Diffusion coefficient of a lattice gas whose particles have two internal states

Each site of an infinite chain is empty (0) or holds one particle, in state X or Y. Strings of adjacent sites change at these rates:
X0 ⇌ 0X: 2 both ways
Y0 ⇌ 0Y: 1 both ways
XY ⇌ YX: 1 both ways
X ⇌ Y: 1/2 forward, 3/2 back
XX ⇌ YY: 1 forward, 9 back
In equilibrium the sites are independent, and 0, X, Y have probabilities 1/3, 1/2, 1/6. Particles are conserved, so there is no gap: if nothing else is conserved, hydrodynamics predicts that a wave of small wave number k relaxes at the rate Dk². Bound the Green–Kubo coefficient D.

Bounds are rounded outwards (lower ones down, upper ones up). Percentages come from the printed bounds, and the one after “at least” is rounded down.

The density is 2/3, and the particle number's variance per site is χ = 2/9. By the Varadhan–Spohn formula, Dχ is the infimum of ΣPc(d + δG)². The sum is over the forward moves, of probability P, rate c and particle displacement d, and δG is the change in any weighted count G of local patterns. G = 0 gives Dχ ≤ (1/6)(2) + (1/18) = 7/18, so D ≤ 7/4.

Upper bounds. Let N count a pattern, with * for any site. Scaling one count optimally removes b²/A, where b = ΣPc·d·δG and A = ΣPc·δG². For G = N(XY) − N(YX), the flux Pc splits by (d, δG), apart from (0, 0), as (0, −2): 1/108, (0, −1): 4/27, (0, 1): 1/9, (1, −2): 1/72, (1, −1): 1/36, (1, 0): 53/216, (1, 1): 5/54, (1, 2): 1/108. The distinct gains from a pattern of up to 3 sites that contains no 0, alone or less its mirror image:
G | b | A | D ≤
N(XY) | 1/36 | 3/8 | 1.741
N(XXY) | 1/72 | 67/288 | 1.747
N(XYY) | 1/216 | 559/2592 | 1.750
N(XY) − N(YX) | 1/18 | 55/108 | 1.723
N(XXY) − N(YXX) | 1/36 | 151/432 | 1.741
N(XYY) − N(YYX) | 1/108 | 751/3888 | 1.749
Together, N(XY) − N(YX), N(XYY) − N(YYX) and N(X*Y) − N(Y*X) have A = [[1980,582,−180], [582,751,612], [−180,612,2520]]/3888 and b = (1/18, 1/108, 0). The weights −A⁻¹b = (−0.136, 0.0811, −0.0294) remove b·A⁻¹b, and give D ≤ 1.720.

Lower bounds. Take other reversible rates a, of either sign, on the same moves, such that forward minus backward rates in a window equal h(window less its last site) − h(window less its first). Then ΣPa·δG = 0 for every G, and Cauchy–Schwarz gives Dχ ≥ (ΣPad)²/Σ(Pa²/c).
With each rule padded to 2 sites (an odd extra site goes on the right), take a = 6 for X0→0X, 5 for Y0→0Y, 1 for XY→YX, and otherwise 0. Then h = 6[X] + 5[Y], where brackets test a pattern. So Dχ ≥ (23/18)²/(161/36), and D ≥ 23/14.
With each rule padded to 3 sites (an odd extra site goes on the right), take a = 39 for X00→0X0, 39 for X0X→0XX, 39 for X0Y→0XY, 24 for Y00→0Y0, 24 for Y0X→0YX, 24 for Y0Y→0YY, 5 for XY0→YX0, 2 for XYX→YXX, 2 for XYY→YXY, 3 for 0XX→0YX, 4 for 0XY→0YY, −2 for XX0→XY0, 1 for XXY→XYY, −1 for YX0→YY0, −1 for YXX→YYX, −1 for XX0→YY0, and otherwise 0. Then h = 39[X*] − 3[XX] − 4[XY] + 24[Y*] + 9[YX] + 12[YY]. So Dχ ≥ (47/6)²/(5869/36), and D ≥ 1.693.

Optimizing over all patterns, or all such rates, within a window:
sites | independent choices of a | D ≥ | D ≤ | seconds
2 | 3 | 1.652 | 1.7228 | <0.01
3 | 7 | 1.697 | 1.7194 | 0.01
4 | 24 | 1.7133 | 1.71889 | 0.2
5 | 68 | 1.7172 | 1.71883 | 1
6 | 209 | 1.71829 | – | 2

So 1.71829 ≤ D ≤ 1.71883, a width of 0.031% of the upper bound. The uncorrelated estimate G = 0 is too high by at least 1.8%. With the same rates at other densities (a on 5 sites, G on 4):
density | bound from G = 0 | D ≥ | D ≤
2/11 | 1.750 | 1.738 | 1.740
2/5 | 1.750 | 1.727 | 1.729
6/7 | 1.750 | 1.711 | 1.713
18/19 | 1.750 | 1.708 | 1.711